H⁻ in a trap, lowest ³S state: a lower bound from the local energy, built term by term

Electrons 1 and 2 move around a fixed nucleus of charge 1. Their distances from it are a and b, and from each other u, and ∇ acts on the coordinates of both. A harmonic trap of frequency 0.25 pulls both towards the nucleus. E is the lowest level with orbital angular momentum 0 whose spatial wave function is antisymmetric in 1 and 2. In atomic units
  H = −∇²/2 + V, with V = −1/a − 1/b + 1/u + a²/32 + b²/32.
A large variational calculation gives E ≈ 0.24930 (computed). The task is to prove a lower bound without a basis set.

Use Hylleraas's coordinates s = a + b, t = a − b and u. Let p = ab, and let c = (a² + b² − u²)/(2ab) be the cosine of the angle at the nucleus. So V = 1/u − s/p + s²/64 + t²/64, and the configurations are |t| ≤ u ≤ s. The lowest state is unique and has no nodes beyond those that its symmetry forces, so it is χ times a function of s, t and u that is even in t, where χ = st. As ∇²χ = 0, ∇²(χf) = χΔf, where Δf = ∇²f + 2∇χ·∇f/χ. Then
  |∇s|² = 2, |∇t|² = 2, |∇u|² = 2, ∇s·∇t = 0, ∇s·∇u = s(1 − c)/u, ∇t·∇u = t(1 + c)/u, Δs = 4/s + 2s/p, Δt = 4/t − 2t/p, Δu = 8/u.

The local energy of φ = χ exp(−S) is
  W = Hφ/φ = V + ΔS/2 − |∇S|²/2.
For any state ψ of this form, integration by parts gives ⟨ψ|H − W|ψ⟩ = ∫|∇ψ − ψ∇φ/φ|²/2 ≥ 0, so E ≥ inf W (Barta's inequality). Here S must be finite inside the region. It may have cusps, but no kink across a surface, which would add a delta function to W. W is concave in the coefficients of S, so optimizing them is a convex problem with one constraint for each configuration, and only a few constraints are active. Adding a multiple of f to S changes W at the rate Δf/2 − ∇S·∇f. It can raise the best bound by at most its coefficient times the sum of these rates, weighted by the active constraints' Lagrange multipliers. Limits are for ε → 0⁺. Where W diverges, the constraint is that its leading coefficient is not negative, and the rates are those of that coefficient. The rates use the printed coefficients. Multipliers and optimized values are only computed. The multipliers add up to 1, apart from those where W diverges, and negligible ones are left out. “Proved” means that W ≥ the bound, with its denominators cleared, was verified rigorously for all configurations by Bernstein subdivision. Proved bounds are rounded down, and the gaps and their percentages come from the bounds and E as printed.

Start with S = αs + βu + γ(a² + b²), for which
  W = 2α/s + (4β + 1)/u + 6γ − β² + 2γa/s + 2γa/t + 2γb/s − 2γb/t + (α − 1)s/p + s²/64 + t²/64 − (α + γa + γb)² − (γa − γb)² − βs(1 − c)(α + γa + γb)/u − βt(1 + c)(γa − γb)/u.
With γ = 0.02, β = −0.1 and α = 1, E ≥ 0.095 is proved, which leaves a gap of 0.15 to the computed E.
At the optimum, the active constraints are:
  (1) s = 4.9, t = 0, u = 3.5 (91° apart as seen from the nucleus): multiplier 0.89
  (2) s = 4.5, t = 2.6, u = 2.6 (in line on the same side of the nucleus): multiplier 0.11
  (3) s = 2 + ε, t = 2, u = 2 (electron 2 at the nucleus, in line on the same side of the nucleus): εW → 2α − 2, multiplier 0.39
Constraint (2) lies on u = t, where
  W = 2α/s + γ(s + t)/s + γ(s − t)/s + (4β + 1)/t + γ(s + t)/t − γ(s − t)/t + 6γ + s²/64 + t²/64 + 4(α − 1)s/(s² − t²) − (α + 0.5γ(s + t) + 0.5γ(s − t))² − (β + 0.5γ(s + t) − 0.5γ(s − t))².

Each new term comes from a scan of simple ones, with constants sized from the variational wave function. Every candidate in turn is added, with all the coefficients roughly optimized, and one is picked by how much of the gap it closes, with a penalty for a long Δf. The other candidates shown are sampled afterwards, favouring those that gain, but leaving out any that beat it or nearly tie. Pairs of the candidates shown are tried too, though some may be skipped. A pair is kept only if it looks clearly better than those tried that include the term picked and have no tiny coefficient. The search also tries dropping a term that it added earlier, or changing any constant in it. These tries are reported only when they are adopted.

Round 1. About 100 candidates are tried for a term δf, including these:
  f = t²/s, Δf = 12/s − 6t²/(sp).
  f = t²/(s + u), Δf = 12/(s + u) − 4t²/(p(s + u)) − 4t²/(s(s + u)²) − 4t²(3 + c)/(u(s + u)²) − 2st²/(p(s + u)²) + 4st²(1 − c)/(u(s + u)³) + 8t²/(s + u)³.
  f = ln(10 + u), Δf = 8/(u(10 + u)) − 2/(10 + u)².
One more from the sample is left out, because its weighted sum of rates is unreliable.
With all the coefficients optimized again:
  f | rates at (1), (2), (3) | weighted sum | best δ | bound
  t²/s | 1.2, 0.84, −6 | −1.2 | −0.12 | 0.186
  t²/(s + u) | 0.71, 0.055, −2.5 | −0.34 | −0.25 | 0.169
  ln(10 + u) | −0.022, 0.12, 0 | −0.0064 | −1.7 | 0.102
Keep t²/s, so that S = αs + βu + γ(a² + b²) + δt²/s.
With δ = −0.123, γ = 0.08, β = −0.06 and α = 0.663, E ≥ 0.184 is proved, which leaves a gap of 0.065.
At the optimum, the active constraints are:
  (1) s = 5.4, t = 0, u = 5.3 (158° apart as seen from the nucleus): multiplier 0.54
  (2) s = 4, t = 3.08, u = 3.08 (in line on the same side of the nucleus): multiplier 0.46
  (3) s = ε, t = 0, u = ε (both at the nucleus, in line on opposite sides of the nucleus): εW → 6α + 4β + 6δ − 3, multiplier 0.024

Round 2. About 100 candidates are tried for a term ηf, including these:
  f = t²/(5 + u²), Δf = 12/(5 + u²) − 4t²/(p(5 + u²)) − 4t²(7 + 2c)/(5 + u²)² + 16t²u²/(5 + u²)³.
  f = u², Δf = 20.
  f = ln(2 + s), Δf = 4/(s(2 + s)) + 2s/(p(2 + s)) − 2/(2 + s)².
  f = u³/(10 + s)², Δf = 36u/(10 + s)² − 12su(1 − c)/(10 + s)³ − 8u³/(s(10 + s)³) − 4su³/(p(10 + s)³) + 12u³/(10 + s)⁴.
  f = ln(5 + t²), Δf = 12/(5 + t²) − 4t²/(p(5 + t²)) − 8t²/(5 + t²)².
With all the coefficients optimized again:
  f | rates at (1), (2), (3) | weighted sum | best η | bound
  t²/(5 + u²) | 0.18, −0.97, 0 | −0.35 | −0.063 | 0.202
  u² | −11.5, 10.0, 0 | −1.6 | −0.0064 | 0.190
  ln(2 + s) | −0.15, 0.11, 3 | 0.042 | 0.38 | 0.197
  u³/(10 + s)² | −0.32, 0.27, 0 | −0.049 | −0.053 | 0.187
  ln(5 + t²) | 1.2, −0.57, 0 | 0.39 | 0.033 | 0.194
Keep t²/(5 + u²), so that S = αs + βu + γ(a² + b²) + δt²/s + ηt²/(5 + u²).
With η = −0.06, δ = −0.112, γ = 0.08, β = −0.08 and α = 0.666, E ≥ 0.201 is proved, which leaves a gap of 0.048.
At the optimum, the active constraints are:
  (1) s = 5.21, t = 0.04, u = 4.08 (103° apart as seen from the nucleus): multiplier 0.79
  (2) s = 3.82, t = 2.99, u = 2.99 (in line on the same side of the nucleus): multiplier 0.21
  (3) s = ε + ε², t = ε, u = ε (both at the nucleus, in line on the same side of the nucleus): ε²W → 2α − 6δ − 2, multiplier 0.12
  (4) s = ε, t = 0, u = ε (both at the nucleus, in line on opposite sides of the nucleus): εW → 6α + 4β + 6δ − 3, multiplier 0.037

Round 3. About 100 candidates are tried for a term ζf, including these:
  f = t²/(2 + s)², Δf = 12/(2 + s)² − 4t²/(p(2 + s)²) − 8t²/(s(2 + s)³) − 4st²/(p(2 + s)³) + 12t²/(2 + s)⁴.
  f = su²/(10 + s² + t²).
  f = ln(1 + a) + ln(1 + b), Δf = 2/(a(1 + a)) + 2/(s(1 + a)) + 2/(t(1 + a)) − 1/(1 + a)² + 2/(b(1 + b)) + 2/(s(1 + b)) − 2/(t(1 + b)) − 1/(1 + b)².
  f = u²/(5 + s)³, Δf = 20/(5 + s)³ − 12s(1 − c)/(5 + s)⁴ − 12u²/(s(5 + s)⁴) − 6su²/(p(5 + s)⁴) + 24u²/(5 + s)⁵.
  f = t⁴/s², Δf = 40t²/s² + 4t⁴/s⁴ − 12t⁴/(s²p).
  f = ln(2 + a) + ln(2 + b), Δf = 2/(a(2 + a)) + 2/(s(2 + a)) + 2/(t(2 + a)) − 1/(2 + a)² + 2/(b(2 + b)) + 2/(s(2 + b)) − 2/(t(2 + b)) − 1/(2 + b)².
  f = u/(5 + s), Δf = 8/(u(5 + s)) − 2s(1 − c)/(u(5 + s)²) − 4u/(s(5 + s)²) − 2su/(p(5 + s)²) + 4u/(5 + s)³.
With all the coefficients optimized again:
  f | rates at (1), (2), (3), (4) | weighted sum | best ζ | bound
  t²/(2 + s)² | 0.115, −0.245, 0, 0 | 0.039 | 0.047 | 0.204
  su²/(10 + s² + t²) | −0.72, 1.2, 0, 0 | −0.32 | −0.029 | 0.207
  ln(1 + a) + ln(1 + b) | −0.40, 0.59, 2, 6 | 0.27 | 0.10 | 0.217
  u²/(5 + s)³ | −0.000023, 0.012, 0, 0 | 0.0025 | 3.3 | 0.208
  t⁴/s² | 0.0012, −3.9, 0, 0 | −0.82 | no gain (meaning under about 1% of what is left to gain)
  ln(2 + a) + ln(2 + b) | −0.29, 0.40, 1, 3 | 0.086 | 0.37 | 0.219
  u/(5 + s) | −0.027, 0.12, 0, 0.8 | 0.033 | 0.31 | 0.210
Keep ln(2 + a) + ln(2 + b), so that S = αs + βu + γ(a² + b²) + δt²/s + ηt²/(5 + u²) + ζ(ln(2 + a) + ln(2 + b)).
With ζ = 0.4, η = −0.12, δ = −0.106, γ = 0.1, β = −0.08 and α = 0.484, E ≥ 0.218 is proved, which leaves a gap of 0.031.
At the optimum, the active constraints are:
  (1) s = 4.12, t = 2.79, u = 3.48 (87° apart as seen from the nucleus): multiplier 0.78
  (2) s = 6.9, t = 0, u = 4.1 (73° apart as seen from the nucleus): multiplier 0.2
  (3) s = 1.3, t = 0.3, u = 1.3 (in line on opposite sides of the nucleus): multiplier 0.02
  (4) s = ε + ε², t = ε, u = ε (both at the nucleus, in line on the same side of the nucleus): ε²W → 2α − 6δ + ζ − 2, multiplier 0.02

Round 4. About 90 candidates are tried for a term κf, including these:
  f = t²u/s², Δf = 8t²(1 + c)/(s²u) + 12u/s² + 4t²u/s⁴ − 8t²u/(s²p).
  f = ln(10 + u).
  f = u³/s², Δf = 12u(2 + c)/s² + 4u³/s⁴ − 4u³/(s²p).
  f = u²/(10 + s)³, Δf = 20/(10 + s)³ − 12s(1 − c)/(10 + s)⁴ − 12u²/(s(10 + s)⁴) − 6su²/(p(10 + s)⁴) + 24u²/(10 + s)⁵.
  f = ln(10 + s²), Δf = 12/(10 + s²) + 4s²/(p(10 + s²)) − 8s²/(10 + s²)².
  f = u³/(5 + s)³, Δf = 36u/(5 + s)³ − 18su(1 − c)/(5 + s)⁴ − 12u³/(s(5 + s)⁴) − 6su³/(p(5 + s)⁴) + 24u³/(5 + s)⁵.
  f = u³/(2 + s)², Δf = 36u/(2 + s)² − 12su(1 − c)/(2 + s)³ − 8u³/(s(2 + s)³) − 4su³/(p(2 + s)³) + 12u³/(2 + s)⁴.
With all the coefficients optimized again:
  f | rates at (1), (2), (3), (4) | weighted sum | best κ | bound
  t²u/s² | 0.20, 0.52, 4.1, −8 | 0.18 | 0.030 | 0.222
  ln(10 + u) | −0.0027, −0.030, 0.14, 0 | −0.0053 | −2.5 | 0.228
  u³/s² | 0.75, 0.61, −1.7, −4 | 0.59 | 0.0055 | 0.221
  u²/(10 + s)³ | 0.00027, 0.00056, 0.0025, 0 | 0.00037 | 13 | 0.222
  ln(10 + s²) | 0.051, −0.39, 0.88, 0 | −0.021 | no gain
  u³/(5 + s)³ | 0.016, 0.014, 0.035, 0 | 0.016 | 0.45 | 0.224
  u³/(2 + s)² | 0.34, 0.28, 0.64, 0 | 0.33 | 0.017 | 0.223
Keep ln(10 + u), so that S = αs + βu + γ(a² + b²) + δt²/s + ηt²/(5 + u²) + ζ(ln(2 + a) + ln(2 + b)) + κ ln(10 + u).
With κ = −2.5, ζ = 0.6, η = −0.15, δ = −0.09, γ = 0.102, β = 0.09 and α = 0.43, E ≥ 0.227 is proved, which leaves a gap of 0.022.
At the optimum, the active constraints are:
  (1) s = 4.14, t = 2.61, u = 3.33 (80° apart as seen from the nucleus): multiplier 0.856
  (2) s = 8.4, t = 0, u = 8.4 (in line on opposite sides of the nucleus): multiplier 0.11
  (3) s = 6.2, t = 0, u = 2.3 (44° apart as seen from the nucleus): multiplier 0.02
  (4) s = 1.4, t = 0, u = 1.4 (in line on opposite sides of the nucleus): multiplier 0.01
  (5) s = 2, t = 1.2, u = 1.2 (in line on the same side of the nucleus): multiplier 0.004
  (6) s = ε + ε², t = ε, u = ε (both at the nucleus, in line on the same side of the nucleus): ε²W → 2α − 6δ + ζ − 2, multiplier 0.069

Round 5. About 80 candidates are tried for a term νf, including these:
  f = su, Δf = 2s(5 − c)/u + 4u/s + 2su/p.
  f = t²u/s².
  f = u²/(s + u), Δf = 20/(s + u) − 4s(1 − c)/(s + u)² − 4u²/(s(s + u)²) − 16u/(s + u)² − 2su²/(p(s + u)²) + 4su(1 − c)/(s + u)³ + 8u²/(s + u)³.
  f = 1/(3 + s + u), Δf = −4/(s(3 + s + u)²) − 8/(u(3 + s + u)²) − 2s/(p(3 + s + u)²) + 8/(3 + s + u)³ + 4s(1 − c)/(u(3 + s + u)³).
With all the coefficients optimized again:
  f | rates at (1), (2), (3), (4), (5), (6) | weighted sum | best ν | bound
  su | 2.1, −33, 4.5, 8.3, 10, 0 | −1.6 | no gain
  t²u/s² | 0.70, 0.71, 0.36, 4.3, 2.9, −8 | 0.19 | 0.030 | 0.2337
  u²/(s + u) | 0.204, −1.16, 0.714, 0.406, 2.28, −0.5 | 0.040 | 0.062 | 0.2297
  1/(3 + s + u) | 0.0028, 0.012, 0.0053, −0.092, −0.14, −0.22 | −0.013 | no gain
Keep t²u/s², so that S = αs + βu + γ(a² + b²) + δt²/s + ηt²/(5 + u²) + ζ(ln(2 + a) + ln(2 + b)) + κ ln(10 + u) + νt²u/s².
With ν = 0.03, κ = −2.2, ζ = 0.6, η = −0.08, δ = −0.132, γ = 0.1037, β = 0.065 and α = 0.425, E ≥ 0.233 is proved, which leaves a gap of 0.016.

In all, S = 0.425s + 0.065u + 0.1037(a² + b²) − 0.132t²/s − 0.08t²/(5 + u²) + 0.6(ln(2 + a) + ln(2 + b)) − 2.2 ln(10 + u) + 0.03t²u/s²
gives E ≥ 0.233. The gap is 11% of the first one. Optimized, all the terms give 0.2337, and leaving out one that was added earlier would give:
  without t²/s: 0.212
  without t²/(5 + u²): 0.226
  without ln(2 + a) + ln(2 + b): 0.203
  without ln(10 + u): 0.222